Cluster expansion of a lattice gas on the Shastry–Sutherland lattice: how to share the energy among clusters

The infinite Shastry–Sutherland lattice has sites (1,−2), (−2,−1), (2,1), (−1,2), repeated with periods (6,0) and (0,6), with metric R² = x² + y². Each site has an occupation n = 0 or 1, and H = Σ V nᵢnⱼ + Σ W nᵢnⱼnₖ + Σ Y nᵢnⱼnₖnₗ − Σ μ nᵢ, counting each pair once, with couplings labelled by symmetry class. W acts on every image of the triangle (2,1), (−1,2), (1,4) (1 per site). Y acts on every image of the square (1,−2), (−2,−1), (2,1), (−1,2) (1/2 per site).

class | R² | example | pairs per site
1 | 8 | (4,−1) to (2,1) | 1/2
2 | 10 | (2,1) to (−1,2) | 2
5 | 34 | (1,−2) to (−4,1) | 2

Bound the ground-state energy per site, E₀, for (V₁, V₂, V₅, W, Y, μ) = (3, 2, −1, 1, 1, 8), (8, 1, 1, 3, −2, 8) and (4, 3, 1, −1, 1, 16).

With spatial averages θ = ⟨n⟩, P = ⟨nᵢnⱼ⟩, T = ⟨nᵢnⱼnₖ⟩ and U = ⟨nᵢnⱼnₖnₗ⟩, the energy per site is E = (1/2)V₁P₁ + 2V₂P₂ + 2V₅P₅ + WT + (1/2)YU − μθ. If a cluster's energy ε averages to E over its symmetry images, then E₀ ≥ min ε. Equal shares divide each coefficient by the number of such terms in the cluster. Optimized shares, from a linear program, move weight between terms that are congruent under the lattice's symmetries. Consistent marginals also allow differences of congruent products that are not in H, which average to zero too. Every bound is checked exactly on all states. The clusters need not be nested, and a site's letter also stands for its value.

sites | cluster | terms in θ, P₁, P₂, P₅, T, U | states up to symmetry
8 | a (−1,−4), b (1,−2), c (−2,−1), d (4,−1), e (−4,1), f (2,1), g (−1,2), k (1,4) | 8, 4, 8, 8, 4, 1 | 70
9 | a (1,−2), b (−2,−1), c (4,−1), d (2,1), e (−1,2), f (5,2), g (1,4), k (−2,5), l (4,5) | 9, 2, 12, 4, 4, 2 | 288
12 | a (2,−5), b (−1,−4), c (−5,−2), d (1,−2), e (−2,−1), f (4,−1), g (−4,1), k (2,1), l (−1,2), m (5,2), o (1,4), p (−2,5) | 12, 4, 16, 8, 8, 1 | 1044

For (3, 2, −1, 1, 1, 8), take vacancies only where y ≡ 1, 5 mod 9 (12-site cell). Its moments (θ, P₁, P₂, P₅, T, U) are (2/3, 1/3, 1/3, 1/2, 0, 0), so E₀ ≤ −9/2. The table gives a lowest state of each cluster under equal shares, and its lower bounds. Gaps, in brackets, are relative to the ordering energy (a uniformly random configuration’s energy minus this one’s), −95/32 + 9/2 = 49/32. Consistent marginals gain nothing over optimized shares on these clusters.

sites | lowest state | equal | optimized
8 | 10111101 | −23/4 (82%) | −9/2
9 | 111011101 | −197/36 (63%) | −9/2
12 | 111001100111 | −16/3 (54%) | −9/2

So E₀ = −9/2. On 8 sites equal shares pick 10111101, which, averaged over the cluster's symmetries, gives ⟨bc⟩ = 0 but ⟨ac⟩ = 1/2, although these are congruent.

For (8, 1, 1, 3, −2, 8), take particles only where 3x − y ≡ 1, 11 mod 12 (8-site cell). Its moments are (1/2, 0, 1/4, 1/4, 0, 1/4), so E₀ ≤ −13/4. Gaps, in brackets, are relative to the ordering energy, −27/16 + 13/4 = 25/16. Consistent marginals gain nothing over optimized shares on these clusters.

sites | lowest state | equal | optimized
8 | 01100110 | −4 (48%) | −13/4
9 | 110101111 | −91/18 (116%) | −13/4
12 | 101110011101 | −16/3 (133%) | −13/4

So E₀ = −13/4.

For (4, 3, 1, −1, 1, 16), take vacancies only where x − y ≡ 1 mod 3 (4-site cell). Its moments are (3/4, 1/2, 1/2, 1/2, 1/4, 0), so E₀ ≤ −29/4. Gaps, in brackets, are relative to the ordering energy, −179/32 + 29/4 = 53/32. Consistent marginals gain nothing over optimized shares on these clusters.

sites | lowest state | equal | optimized
8 | 10111101 | −8 (45%) | −29/4
9 | 111101011 | −161/18 (102%) | −29/4
12 | 101011110101 | −101/12 (70%) | −29/4

So E₀ = −29/4. On 8 sites equal shares pick 10111101, which gives ⟨af⟩ = 1/2 but ⟨ad⟩ = 1.

The linear programs for the two largest clusters took 0.1 s on 9 sites and 0.4 s on 12 sites.